Pairing of 16 active neutrons in orbits of a spherical Nilsson potential: quasi-spin bounds

Above a frozen core, the model keeps three levels (0h9/2, 2p3/2, 0i13/2) at ε = 0, 1.3, 1.4 MeV, with room for Ω = 5, 2, 7 time-reversed pairs. All 16 neutrons are paired (seniority 0). With p_j pairs in level j, and S₊ = Σ S_j₊ creating a pair in any state,
H = 2.6 p₂ + 2.8 p₃ − G S₊S₋, G = 0.25 MeV.
Bound the lowest energy E in this sector.

Bounds are rounded outwards (lower ones down, upper ones up), and the terms that go into them to the safe side. Gaps come from the printed numbers, unless stated otherwise.

The levels are quasi-spins 5/2, 1, 7/2, with S_j₊S_j₋ = p_j(Ω_j − p_j + 1). The Fermi sea p = (5, 2, 1) gives E ≤ 8 − 0.25·(5·1 + 2·1 + 1·7) = 4.5. The total quasi-spin is ≤ 7, so its Casimir gives S₊S₋ ≤ 8·7 = 56 and E ≥ 8 − 0.25·56 = −6. The state φ that attains 56 fills each level to 4/7, and has energy (4/7)·24.8 − 14 ≤ 0.18.

Pair vibrations (RPA). Close the lowest level, with five pairs and energy 0. Let b = S_j₋/√Ω_j above and S_j₊/√Ω_j below. Then b†b is at most the number of excitations and [b, b†] ≤ 1, so Bogoliubov's sum of squares for true bosons, if stable, still bounds H from below. Give the bosons the coupling 0.07, and bound the other 0.18 of G by the Casimir. The modes solve
5/z + 2/(2.6 − z) + 7/(2.8 − z) = 1/0.07.
At z = 1.979 the left side is at most 2.527 + 3.221 + 8.527 < 1/0.07, so this chemical potential is stable, and the root below that is ≤ 0.485. Its shift from the closed level gives the zero-point energy, and the three extra pairs count at the chemical potential, so E ≥ 0 + 3·1.979 − (0.485 − 0) − 0.18·56 ≥ −4.63.

Schur complement. The state φ draws 8 of 14 places without replacement, so its energy variance is (8·6/13)·[68.4/14 − (24.8/14)²] ≤ 6.454. Orthogonal to φ the quasi-spin is ≤ 6, so S₊S₋ ≤ 7·6 and H ≥ 8 − 0.25·42 = −2.5. With φ's energy rounded down, the lower root of (0.171 − E)(−2.5 − E) = 6.454 gives E ≥ −4.04.

Barta. No off-diagonal element of H is positive, so E is at least the least local energy Hψ/ψ of any ψ > 0. With the amplitude Π x_j^p_j on each placement of the 8 pairs, Hψ/ψ = Σ 2ε_j p_j − G[8 + (Σ p_j/x_j)(Σ (Ω_j − p_j) x_j)]. For x = 1, 0.53, 0.494, the five lowest of the 17 fillings p and the highest are
(5, 0, 3): 8.4 − 0.25·(8 + 11.0729·3.036) ≥ −2.005
(5, 1, 2): 8.2 − 0.25·(8 + 10.9354·3) ≥ −2.002
(5, 2, 1): 8 − 0.25·(8 + 10.7979·2.964) ≥ −2.002
(0, 1, 7): 22.2 − 0.25·(8 + 16.0569·5.53) ≥ −1.999
(0, 2, 6): 22 − 0.25·(8 + 15.9194·5.494) ≥ −1.866
(2, 2, 4): 16.4 − 0.25·(8 + 13.8708·4.482) ≥ −1.143
So E ≥ −2.005.

Two-level pieces. Write H as a sum of two pieces, each with one step of the spectrum and a share of G, so that E is at least the sum of their minima. With q pairs above level k, a piece is tridiagonal in q, for two quasi-spins that Perron–Frobenius makes maximal.
k | piece | quasi-spins | q | lowest ≥
1 | 2.6 q − 0.23 S₊S₋ | 5/2, 9/2 | 3 to 8 | −1.1753
2 | 0.2 q − 0.02 S₊S₋ | 7/2, 7/2 | 1 to 7 | −0.4518
Piece 1 has diagonal (1.82, 3.04, 5.18, 8.24, 12.22, 17.12) and off-diagonal −0.23·(√120, √200, √216, √168, √80). Shifted by 1.1753, its pivots are 3.00, 2.10, 1.31, 0.676, 0.257, 1.9 > 0.
Piece 2 has diagonal (−0.08, −0.08, 0, 0.16, 0.4, 0.72, 1.12) and off-diagonal −0.02·(√84, √180, √240, √240, √180, √84). Shifted by 0.4518, its pivots are 0.372, 0.281, 0.196, 0.122, 0.0643, 0.0527, 0.93 > 0.
Summing both, E ≥ −1.628.

The projected BCS state (S₁₊ + 0.48 S₂₊ + 0.45 S₃₊)⁸|0⟩/8! has a squared norm of about 2.52, the t⁸ coefficient of (1 + t)⁵ (1 + 0.2304 t)² (1 + 0.2025 t)⁷. It has ⟨p⟩ ≈ 4.05, 0.933, 3.02 and, from unrounded values, Σ 2ε_j⟨p_j⟩ ≤ 10.88225 and ⟨S₊S₋⟩ ≥ 49.76234, so E ≤ 10.88225 − 0.25·49.76234 ≤ −1.5583. Barta's least and greatest local energies Hψ/ψ for a converged ψ > 0 (17 components, 10 ms) give −1.5606 ≤ E ≤ −1.5605, with ⟨p⟩ ≈ 4.05, 0.930, 3.02. That upper bound is a gain of 6.0605 MeV on the sea, of which this projected state misses 0.036%.

The column G = 0.25 gives the gap from each lower bound above to −1.5605, as a share of that gain. The other two use their own gains, and retuned, unrounded bounds.
method | G = 0.0625 | G = 0.25 | G = 1 | time
Casimir | 273% | 73% | 16% | <1 ms
bosons | 84% | 51% | 12% | 40 ms
Schur | 294% | 41% | 0.82% | <1 ms
Barta | 20% | 7.3% | 0.53% | 20 ms
two-level pieces | 21% | 1.1% | 0.046% | 10 ms